Cutting planes from counting electrons and coupling spins: 5 electrons in 7 orbitals of MgBe⁻ at 4.60 Å

MgBe⁻, with its nuclei 4.60 Å apart along z. We keep 5 electrons in 7 atom-centred combinations of ROHF/cc-pVTZ orbitals of the doublet, and freeze the other 12. They are 1 = s(Be), 2 = s(Mg), 3 = px(Mg), 4 = px(Be), 5 = py(Be), 6 = pz(Be), 7 = py(Mg).

H = Σ h_pq E_pq + ½ Σ (pq|rs)(E_pq E_rs − δ_qr E_ps), where E_pq = a_p†a_q + b_p†b_q, and a and b annihilate up and down electrons. Our bounds are for this finite model, defined by these rounded integrals, with h_pq = h_qp, (pq|rs) = (qp|rs) = (rs|pq) and all others zero. All energies are in millihartree.
h11 = −874, h22 = −748, h33 = −552, h44 = −722, h55 = −737, h66 = −752, h77 = −600, h12 = −7, h16 = 48, h26 = 7, h34 = 22, h57 = −6
(11|11) = 337, (11|22) = 111, (11|33) = 110, (11|44) = 320, (11|55) = 337, (11|66) = 339, (11|77) = 108, (22|22) = 264, (22|33) = 201, (22|44) = 114, (22|55) = 111, (22|66) = 119, (22|77) = 249, (33|33) = 183, (33|44) = 114, (33|55) = 110, (33|66) = 116, (33|77) = 187, (44|44) = 327, (44|55) = 309, (44|66) = 311, (44|77) = 110, (55|55) = 364, (55|66) = 328, (55|77) = 108, (66|66) = 370, (66|77) = 114, (77|77) = 255
(13|13) = 1, (14|14) = 68, (15|15) = 73, (16|16) = 72, (23|23) = 37, (24|24) = 1, (26|26) = 1, (27|27) = 56, (34|34) = 4, (36|36) = 1, (37|37) = 10, (45|45) = 18, (46|46) = 18, (56|56) = 20
(11|16) = 3, (11|26) = 8, (11|34) = −20, (11|57) = −1, (22|12) = −1, (22|16) = −18, (22|34) = −8, (22|57) = −1, (33|12) = −1, (33|16) = −15, (33|34) = −4, (44|16) = −5, (44|26) = 7, (44|34) = −20, (44|57) = −1, (55|16) = −4, (55|26) = 7, (55|34) = −19, (55|57) = −1, (66|12) = 1, (66|16) = −10, (66|26) = 8, (66|34) = −19, (66|57) = −1, (77|12) = −1, (77|16) = −17, (77|34) = −7, (77|57) = −1
(12|16) = 2, (13|14) = −6, (13|46) = −1, (14|23) = 5, (14|24) = −1, (14|36) = −2, (14|46) = −4, (15|25) = −1, (15|27) = 5, (15|56) = −4, (15|67) = −1, (16|26) = 1, (16|34) = −2, (16|57) = −1, (17|27) = −1, (23|24) = −4, (23|36) = −1, (23|46) = −2, (24|46) = 1, (25|27) = −1, (25|56) = 1, (26|34) = −1, (27|56) = −2, (35|45) = −2, (36|46) = −1, (37|47) = −1

How far can a lower bound on the energy E of the lowest doublet be raised by linear inequalities that can be derived by hand, with no new matrix conditions? The variational 2-RDM (two-electron reduced density matrix) lower bound, or bootstrap, is a semidefinite program. Its unknowns are the one- and two-body moments (expectation values), and it minimizes ⟨H⟩ under conditions that the true state meets. The moments that it finds, the minimizer, need not be those of any state. They can be taken real, and averaged over spin rotations and the changes of orbitals' signs that leave H unchanged. For an open shell, averaging over rotations makes the program smaller but the bound weaker. We start with the sum rules ⟨N⟩ = 5, ⟨E_pq N⟩ = 5⟨E_pq⟩ and ⟨S²⟩ = ¾, and with ⟨O†O⟩ ≥ 0 for every O that removes two electrons (the P condition), adds two (Q) or moves one (G). At each step we try several further conditions, and keep the cheapest that gains at least half as much as the best.

For orbital 1, say, n1 = E11, m1 = 2 − n1, q1 = n1 − 1, S1 is its spin, and z1, s1 and d1 project on zero, single and double occupation. A configuration lists the number of electrons in each orbital. The upper bound comes from a truncated configuration-interaction (CI) trial state, here multireference CISD (up to two electrons moved from 2210000 or 2201000), at −2229.160. Its main configurations, with their weights rounded down, are 2210000 75.2%, 2201000 12.1%, 0210200 2.6%, 0210020 2.3%, 2010002 2.2%, 0212000 2.2%. We build several such states with the help of full CI, which is affordable here, and pick one with a small error. Full CI also guides the search, by showing how much is left to gain. Numbers are computed in floating point unless they are called proved. Proved bounds are rounded outwards. Unproved energies and gains can be off by 1 in their last digit, as we round them so that they add up. Working uses the printed numbers, an expectation value given without working uses the unrounded moments, and a 0 may be a small number rounded.

Step 1. P, Q and G give −2246.095, which leaves a gap of 16.935. We show a few of the moments, rounded, in units of 10⁻³. We mostly pick ones that differ a lot from the trial state's, or that a test below depends on.
moment | meaning | trial state | minimizer
q3 | excess electrons in px(Mg) | −134 | −260
s3 | px(Mg) singly occupied | 863 | 727
z2 | s(Mg) empty | 27 | 64
m1n7 | holes in s(Be) times electrons in py(Mg) | 0 | 212
m2n7 | holes in s(Mg) times electrons in py(Mg) | 104 | 211
S2·S3 | spin correlation of s(Mg) and px(Mg) | 1 | 35
E72² | a pair from s(Mg) to py(Mg) | −301 | −423
Against the trial state, the minimizer changes the terms of H that move no electrons by +10.58. Among the others, it saves most on moving a pair from s(Mg) to py(Mg) (−6.83), then a pair from s(Be) to px(Be) (−6.50), then a pair from s(Be) to py(Be) (−4.63).

To find the numbered tests, we scan thousands of simple inequalities at the minimizer, and pick a few that it breaks, favouring short ones with a large estimated gain.

(1) W = S2·S6 − 2 S2·S3 vanishes unless s(Mg) has an unpaired electron. If only orbital 6 has one too, W ≥ −¾, and if only 3 has, W ≥ −½. If both have, W is −¼ in the quartet and ¼ ± ½√7 in the doublets. So, rounding down, W ≥ −(9/8) s2.
⟨(9/8) s2 + S2·S6 − 2 S2·S3⟩ = (9/8)(38) + (−28) − 2(35) ≈ −55, which is impossible. The trial state gives 5.2.

(2) An odd number of electrons in s(Mg) and py(Mg) leaves a net spin. With Y = m2 − 2 q3 − n7 − 1 and T = S2 − S7, Y + 2Tz is odd, so its square is at least 1, and averaging over rotations gives 3Y² + 4T² ≥ 3.
⟨Y²⟩ = ⟨5 − m2 + 4 q3 + 3 n7 + 2 z2 − 4 s3 + 2 d7 − 4 m2q3 − 2 m2n7 + 4 q3n7⟩ = 5000 − 167 + 4(−260) + 3(117) + 2(64) − 4(727) + 2(50) − 4(25) − 2(211) + 4(−60) = 702
⟨T²⟩ = ⟨¾ s2 + ¾ s7 − 2 S2·S7⟩ = ¾(38) + ¾(16) − 2(2) = 36.5
⟨3Y² + 4T² − 3⟩ = 3(702) + 4(36.5) − 3000 = −748, which is impossible. The trial state gives 18.4.

(3) X = m2 − q3 − n7, or 3 less the electrons in s(Mg), px(Mg) and py(Mg), takes integer values, so X² ≥ X.
⟨X⟩ = ⟨m2 − q3 − n7⟩ = 167 − (−260) − 117 = 310
⟨X²⟩ = ⟨1 + m2 + n7 + 2 z2 − s3 + 2 d7 − 2 m2q3 − 2 m2n7 + 2 q3n7⟩ = 1000 + 167 + 117 + 2(64) − 727 + 2(50) − 2(25) − 2(211) + 2(−60) = 193
⟨½X(X − 1)⟩ = ½(193) − ½(310) = −58.5, which is impossible. The trial state gives 1.1.

A triangle inequality says that the probabilities of an occupation pattern on three spin orbitals and of its opposite have a nonnegative sum.
A condition's cost is its number of Lagrange multipliers: one for an equation or inequality, and r(r + 1)/2 for each spin block with r rows, which makes 3724 for P, Q and G. Its gain is the rise in the bound when we add it and solve again.
condition | cost | gain
(1) alone | 1 | 1.170
(2) alone | 1 | 2.269
(3) alone | 1 | 7.340
(3) for every choice of orbitals | 35 | 7.340
(2) for every choice of orbitals | 105 | 2.502
(1) for every choice of orbitals | 210 | 1.438
all triangle inequalities | 728 | 1.828
We keep (3) alone, and the gap falls to 9.595.

Step 2. The unit is now 10⁻⁴.
moment | meaning | trial state | minimizer
z2 | s(Mg) empty | 274 | 525
m1m2 | holes in s(Be) times holes in s(Mg) | 6 | 1425
m1n7 | holes in s(Be) times electrons in py(Mg) | 3 | 1807
S3·S7 | spin correlation of px(Mg) and py(Mg) | 0 | 246
E72² | a pair from s(Mg) to py(Mg) | −3012 | −4012

(4) Let F be the part of H on s(Mg), px(Mg) and py(Mg), with the mean field of electrons outside (2 in orbital 1), which makes h22 = −526, h33 = −333, h77 = −384, h23 = 0, h27 = 0 and h37 = 0.
Diagonalizing it for each number of electrons and spin that can occur there, and rounding down to eighths, shows that F is at least: (0, 0) 0, (1, ½) −526, (2, 0) −802.75, (2, 1) −717, (3, ½) −767.125, (3, 3/2) −709, (4, 0) −552.125, (4, 1) −521, (5, ½) −119, (6, 0) 558.
With X = n2 + n3 + n7 − 3 and T = S2 + S3 + S7, it follows that F ≥ L = −781.375 + 122 X + 100 X² + 19 T². This is a subsystem constraint.
As plain numbers, the minimizer has ⟨F⟩ = −774.17, ⟨X⟩ = −0.2295, ⟨X²⟩ = 0.2295 and ⟨T²⟩ = 0.7379, so ⟨F − L⟩ = −774.17 + 781.375 − 122(−0.2295) − 100(0.2295) − 19(0.7379) ≈ −1.77, which is impossible. The trial state gives 2.83. Mixing in 1.77/4.6 ≈ 38% of the trial state would repair it, so alone it can close at most that much of the gap.

(5) W = 3 S2·S6 − 2 S2·S3 vanishes unless s(Mg) has an unpaired electron. If only orbital 6 has one too, W ≥ −9/4, and if only 3 has, W ≥ −½. If both have, W is ¼ in the quartet and −¼ ± ½√19 in the doublets. So, rounding down, W ≥ −(5/2) s2.
⟨(5/2) s2 + 3 S2·S6 − 2 S2·S3⟩ = (5/2)(327) + 3(−237) − 2(286) = −465.5, which is impossible. The trial state gives 41.

(6) The spin of px(Mg) can couple to py(Mg) only while that holds one electron, and S3·S7 is −¾ in a singlet and ¼ in a triplet. So S3·S7 ≤ ¼ s7.
⟨¼ s7 − S3·S7⟩ = ¼(220) − 246 = −191, which is impossible. The trial state gives 0.6.

condition | cost | gain
(4) alone | 1 | 0.227
(5) alone | 1 | 0.616
(6) alone | 1 | 0.237
(2) alone | 1 | 0.000
(6) for every choice of orbitals | 42 | 1.178
(2) for every choice of orbitals | 105 | 0.000
(5) for every choice of orbitals | 210 | 0.755
The last addition has cut the gain of (2) from 2.269 to 0.000. We keep (5) alone, and the gap falls to 8.979.

Step 3.
moment | meaning | trial state | minimizer
m1m2 | holes in s(Be) times holes in s(Mg) | 6 | 1470
m1n7 | holes in s(Be) times electrons in py(Mg) | 3 | 1770
S3·S5 | spin correlation of px(Mg) and py(Be) | 0 | −231
S3·S7 | spin correlation of px(Mg) and py(Mg) | 0 | 222
E72² | a pair from s(Mg) to py(Mg) | −3012 | −3812

(7) W = S4·S7 − 3 S3·S7 vanishes unless py(Mg) has an unpaired electron. If only orbital 4 has one too, W ≥ −¾, and if only 3 has, W ≥ −¾. If both have, W is −½ in the quartet and ½ ± ½√13 in the doublets. So, rounding down, W ≥ −(11/8) s7.
⟨(11/8) s7 + S4·S7 − 3 S3·S7⟩ = (11/8)(285) + (−123) − 3(222) ≈ −397, which is impossible. The trial state gives 3.2.

(8) The spin of py(Be) can't pair fully with px(Mg) and py(Mg) at once. They have spin j ≤ 1, and its product with a spin ½ is at least −(j + 1)/2. So S5·(S3 + S7) ≥ −s5.
⟨s5 + S3·S5 + S5·S7⟩ = 84 + (−231) + (−69) = −216, which is impossible. The trial state gives 2.1.

(9) Let T = S3 + S5, the spin of px(Mg) and py(Be), and R = S − T. They must couple to spin ½, so T·S = ½(S² + T² − R²) is 0 if T² = 0, and otherwise has these ranges: T² = ¾, −¼ to ¾; T² = 2, −½ to 1. So T² − T·S ≥ 0.
⟨T·R⟩ = ⟨S1·S3 + S2·S3 + S3·S4 + S3·S6 + S3·S7 + S1·S5 + S2·S5 + S4·S5 + S5·S6 + S5·S7⟩ = 27 + 200 + (−102) + (−5) + 222 + 16 + (−31) + 42 + 15 + (−69) = 315
With T·S = T² + T·R, ⟨T² − T·S⟩ = ⟨−T·R⟩ = −315, which is impossible. The trial state gives 3.2.

condition | cost | gain
(7) alone | 1 | 0.146
(8) alone | 1 | 0.082
(9) alone | 1 | 0.153
(6) alone | 1 | 0.173
(9) for every choice of orbitals | 21 | 0.471
(6) for every choice of orbitals | 42 | 0.587
(8) for every choice of orbitals | 105 | 0.105
(7) for every choice of orbitals | 210 | 0.546
We keep (9) for every choice of orbitals, and the gap falls to 8.508.

Step 4.
moment | meaning | trial state | minimizer
z1 | s(Be) empty | 807 | 935
m1n5 | holes in s(Be) times electrons in py(Be) | 1232 | 1680
m1n7 | holes in s(Be) times electrons in py(Mg) | 3 | 1552
E54² | a pair from px(Be) to py(Be) | 485 | 631
E72² | a pair from s(Mg) to py(Mg) | −3012 | −3745
Against the trial state, the minimizer changes the terms of H that move no electrons by +12.82. Among the others, it saves most on moving a pair from s(Mg) to py(Mg) (−4.11), then a pair from s(Be) to py(Be) (−3.71), then a pair from s(Be) to px(Be) (−3.44).

(10) An odd number of electrons in s(Be), px(Be), py(Be) and pz(Be) leaves a net spin. With Y = m1 − n4 − n5 − n6 + 1 and T = S1 + S4 − S5 − S6, Y + 2Tz is odd, so 3Y² + 4T² ≥ 3.
⟨Y²⟩ = ⟨1 + 3 m1 − n4 − n5 − n6 + 2 z1 + 2 d4 + 2 d5 + 2 d6 − 2 m1n4 − 2 m1n5 − 2 m1n6 + 2 n4n5 + 2 n4n6 + 2 n5n6⟩ = 10000 + 3(1898) − 2344 − 864 − 1083 + 2(935) + 2(278) + 2(403) + 2(340) − 2(1434) − 2(1680) − 2(1500) + 2(265) + 2(405) + 2(88) = 7603
⟨T²⟩ = ⟨¾ s1 + ¾ s4 + ¾ s5 + ¾ s6 + 2 S1·S4 − 2 S1·S5 − 2 S1·S6 − 2 S4·S5 − 2 S4·S6 + 2 S5·S6⟩ = ¾(27) + ¾(1788) + ¾(58) + ¾(403) + 2(31) − 2(8) − 2(24) − 2(33) − 2(49) + 2(19) = 1579
⟨3Y² + 4T² − 3⟩ = 3(7603) + 4(1579) − 30000 = −875, which is impossible. The trial state gives 120.

(11) The spin of pz(Be) can couple to s(Be) only while that holds one electron. So S1·S6 ≤ ¼ s1.
⟨¼ s1 − S1·S6⟩ = ¼(27) − 24 = −17.25, which is impossible. The trial state gives 4.7. So alone it can close at most 17.25/21.95 ≈ 79% of the gap.

(12) An orbital that is empty or doubly occupied acts as a spin ½ (Anderson's pseudospin), which adding a pair flips. W = ¼[(n4 − 1)(n5 − 1) + (E45² + E54²)] is a product of the pseudospins of px(Be) and py(Be). It is ¼ or −¾ if neither is singly occupied, and otherwise 0. So W ≤ ¼(1 − s4).
⟨¼(1 − s4) − W⟩ = ⟨¼ n5 + ½ d4 − ¼ n4n5 − ½ E54²⟩ = ¼(864) + ½(278) − ¼(265) − ½(631) = −26.75, which is impossible. The trial state gives 1.6.

condition | cost | gain
(10) alone | 1 | 0.121
(11) alone | 1 | 0.048
(12) alone | 1 | 0.026
(10), (11) and (12) | 3 | 0.240
(11) for every choice of orbitals | 42 | 0.384
(12) for every choice of orbitals | 42 | 0.070
(6) for every choice of orbitals | 42 | 0.384
(7) for every choice of orbitals | 210 | 0.340
We keep (10), (11) and (12), and the gap falls to 8.268.

Step 5.
moment | meaning | trial state | minimizer
q3 | excess electrons in px(Mg) | −1336 | −2070
z1 | s(Be) empty | 807 | 919
z2 | s(Mg) empty | 274 | 463
m1n7 | holes in s(Be) times electrons in py(Mg) | 3 | 1484
E72² | a pair from s(Mg) to py(Mg) | −3012 | −3743

(13) W = ¼[(n3 − 1)(n7 − 1) + (E37² + E73²)] is a product of the pseudospins of px(Mg) and py(Mg). It is ¼ or −¾ if neither is singly occupied, and otherwise 0. So W ≤ ¼(1 − s3).
⟨¼(1 − s3) − W⟩ = ⟨¼ + ¼ q3 − ¼ s3 − ¼ q3n7 − ½ E73²⟩ = 2500 + ¼(−2070) − ¼(7870) − ¼(−148) − ½(182) = −39, which is impossible. The trial state gives 3.5.

(14) The spin of px(Be) can couple to s(Be) only while that holds one electron. So S1·S4 ≤ ¼ s1.
⟨¼ s1 − S1·S4⟩ = ¼(52) − 50 = −37, which is impossible. The trial state gives 6.6. So alone it can close at most 37/43.6 ≈ 85% of the gap.

(15) W = S2·S6 − S2·S3 vanishes unless s(Mg) has an unpaired electron. If only orbital 6 has one too, W ≥ −¾, and if only 3 has, W ≥ −¼. If both have, W is 0 in the quartet and ±½√3 in the doublets. So, rounding down, W ≥ −⅞ s2.
⟨⅞ s2 + S2·S6 − S2·S3⟩ = ⅞(380) + (−186) − 196 = −49.5, which is impossible. The trial state gives 18. So alone it can close at most 49.5/67.5 ≈ 73% of the gap.

condition | cost | gain
(13) alone | 1 | 0.039
(14) alone | 1 | 0.074
(15) alone | 1 | 0.169
(13) for every choice of orbitals | 42 | 0.040
(14) for every choice of orbitals | 42 | 0.313
(6) for every choice of orbitals | 42 | 0.313
(15) for every choice of orbitals | 210 | 0.200
(7) for every choice of orbitals | 210 | 0.314
We keep (15) alone, and the gap falls to 8.099.

Erdahl's T1 condition is ⟨O†O + OO†⟩ ≥ 0 for any sum O of products of three annihilators. The three-body terms cancel. T2 is like T1, but for products of a creator followed by two annihilators. T2′ extends T2 by letting each of its two squares add its own single annihilators, on any of the same orbitals, to O.
These five additions cost 27, and close 52% of the gap. Leaving out each addition in turn would lose 5.650, 0.000, 0.492, 0.246 and 0.169. So (5) could now be dropped. For comparison, P, Q and G would leave 9.561 with all of T1 at a cost of 6958, or 4.936 with all of T2′ at a cost of 74781. On top of all of T2′, our inequalities would still gain 1.707, so it doesn't imply them all.

For the member of the multiplet with Sz = S, which S₊ annihilates, instead of the average over rotations, P, Q and G alone would cost 10675 and leave an energy gap of 11.220.

For the conditions that we kept, the Lagrange multipliers write H as a constant plus terms with nonnegative expectation values (a sum-of-squares certificate, too long to print). Rounding them and the trial state, checking in exact arithmetic and rounding the result outwards proves −2237.260 ≤ E ≤ −2229.160.
Evaluating the certificate in the trial state shows where the remaining gap is, rounded so as to add up: 1.751 in P, 2.267 in Q, 3.663 in G, 0.219 in (3), 0.077 in (9) for every choice of orbitals, 0.051 in (10), (11) and (12) and 0.071 in (15). The other condition has under 0.001. Full CI gives −2231.980, so 2.820 of the gap is the trial state's own error.